Nucleation of superconductivity at a surface in a stepped magnetic field

The linearized Ginzburg–Landau operator H = −∂²/∂x² + (−i∂/∂y − A(x))² + V(x) acts in the continuum half-plane, with ∂ψ/∂x = 0 at x = 0. The field B = A′ is 0 for 0 < x < 0.5, 0 for 0.5 < x < 1.5 and 1 for x > 1.5, and A(0) = 0. V is −0.5 for 0.5 < x < 1.5, and otherwise 0. Enclose E, the bottom of the spectrum.

Bounds are rounded outwards (lower ones down, upper ones up), and the least values of G and the parabolas' minima are rounded down. Gaps come from the printed numbers.

Here A = 0, 0 and x − 1.5 in turn. For ψ = e^(iky)f(x), the potential for f is (A − k)² + V, with lowest level E(k).

From above, take f = 12 − x − x² on 0 < x < 3, and 0 elsewhere.
x | ∫f² | ∫f′² | ∫Af² | ∫A²f²
0 to 0.5 | 16339/240 | 7/6 | 0 | 0
0.5 to 1.5 | 23783/240 | 28/3 | 0 | 0
1.5 to 3 | 1557/40 | 93/2 | 10071/640 | 11097/1120
The best k is ⟨A⟩ ≈ 0.0764, with energy 0.2766 + 0.0481 − 0.0058 − 0.2404 (the last from V), so E ≤ 0.079.

At k = 0.1, for any continuous F, expanding ∫(f′ + Ff)² ≥ 0 bounds E(k) by the least of G = F′ − F² + (A − 0.1)² + V.
x | F | G | least
0 to 0.25 | −0.04x | −0.03 − 0.0016x² | −0.031
0.25 to 0.5 | −0.04x | −0.03 − 0.0016x² | −0.031
0.5 to 0.75 | −0.26 + 0.48x | −0.0776 + 0.2496x − 0.2304x² | −0.020
0.75 to 1 | −0.29 + 0.52x | −0.0541 + 0.3016x − 0.2704x² | −0.023
1 to 1.25 | −0.37 + 0.6x | −0.0269 + 0.444x − 0.36x² | −0.035
1.25 to 1.5 | −0.62 + 0.8x | −0.0744 + 0.992x − 0.64x² | −0.027
1.5 to 1.75 | −0.02 + 0.4x | 2.9596 − 3.184x + 0.84x² | −0.040
1.75 to 2 | −0.09 + 0.44x | 2.9919 − 3.1208x + 0.8064x² | −0.028
2 to 2.25 | −0.09 + 0.44x | 2.9919 − 3.1208x + 0.8064x² | −0.025
2.25 to 2.5 | 0.09 + 0.36x | 2.9119 − 3.2648x + 0.8704x² | −0.028
above 2.5 | −1.26 + 0.9x | 1.8724 − 0.932x + 0.19x² | 0.729
The boundary term has the right sign, as F(0) = 0 ≥ 0, so E(0.1) ≥ −0.040, against an uncertified estimate of 0.018.

Outside −2.5 ≤ k ≤ 2.5, |A − k| ≥ 2.5 for 0 ≤ x ≤ 1.5. Any zero of A − k then has 2.5 magnetic lengths of uniform field on each side. Cut out with Neumann ends, that oscillator starts above 0.98|B|, and the potential is higher everywhere else, so E(k) ≥ 0.98. In between, E(k) − k² is a minimum of functions linear in k, so it's concave and lies above its chords. Fine step potentials bound E(k) at each node:
k | E(k) ≥ | parabola below E back to the last node (rounded) | its minimum
−2.5 | 6.458 | – | –
−0.4 | 0.236 | k² − 0.0629k + 0.0509 | 0.236 at −0.4
0.1 | 0.018 | k² − 0.1360k + 0.0216 | 0.016 at 0.07
0.3 | 0.058 | k² − 0.2000k + 0.0280 | 0.018 at 0.1
1 | 0.636 | k² − 0.4743k + 0.1103 | 0.058 at 0.3
2.5 | 0.999 | k² − 3.2580k + 2.8940 | 0.240 at 1.63
The weakest stretch, −0.4 to 0.1, gives E ≥ 0.016.

Finite elements at k = 0.085 give E ≤ 0.017924. Adding nodes where the bound is weakest, with each E(k) bounded to five places:
nodes | weakest k | lower | gap/max abs(B) | seconds
2 | 0.55 | −2.9 | 2.9 | 0.6
4 | 0.21 | 0.006 | 0.012 | 1
7 | 0.08 | 0.01777 | 1.5e-4 | 2
8 | 0.09 | 0.017896 | 2.8e-5 | 2
With 8 nodes, the parabolas stay above the unrounded upper bound outside [0.08, 0.1], so any minimizing k lies there.

At k = 0.085, ⟨x⟩ ≈ 0.93, ⟨(A − k)²⟩ ≈ 0.0581 and E″ ≈ 1.8, and the regions hold 0.3021, 0.5079 and 0.1900 of the state (uncertified). The band dips at least 0.982 below the bulk Landau level 1.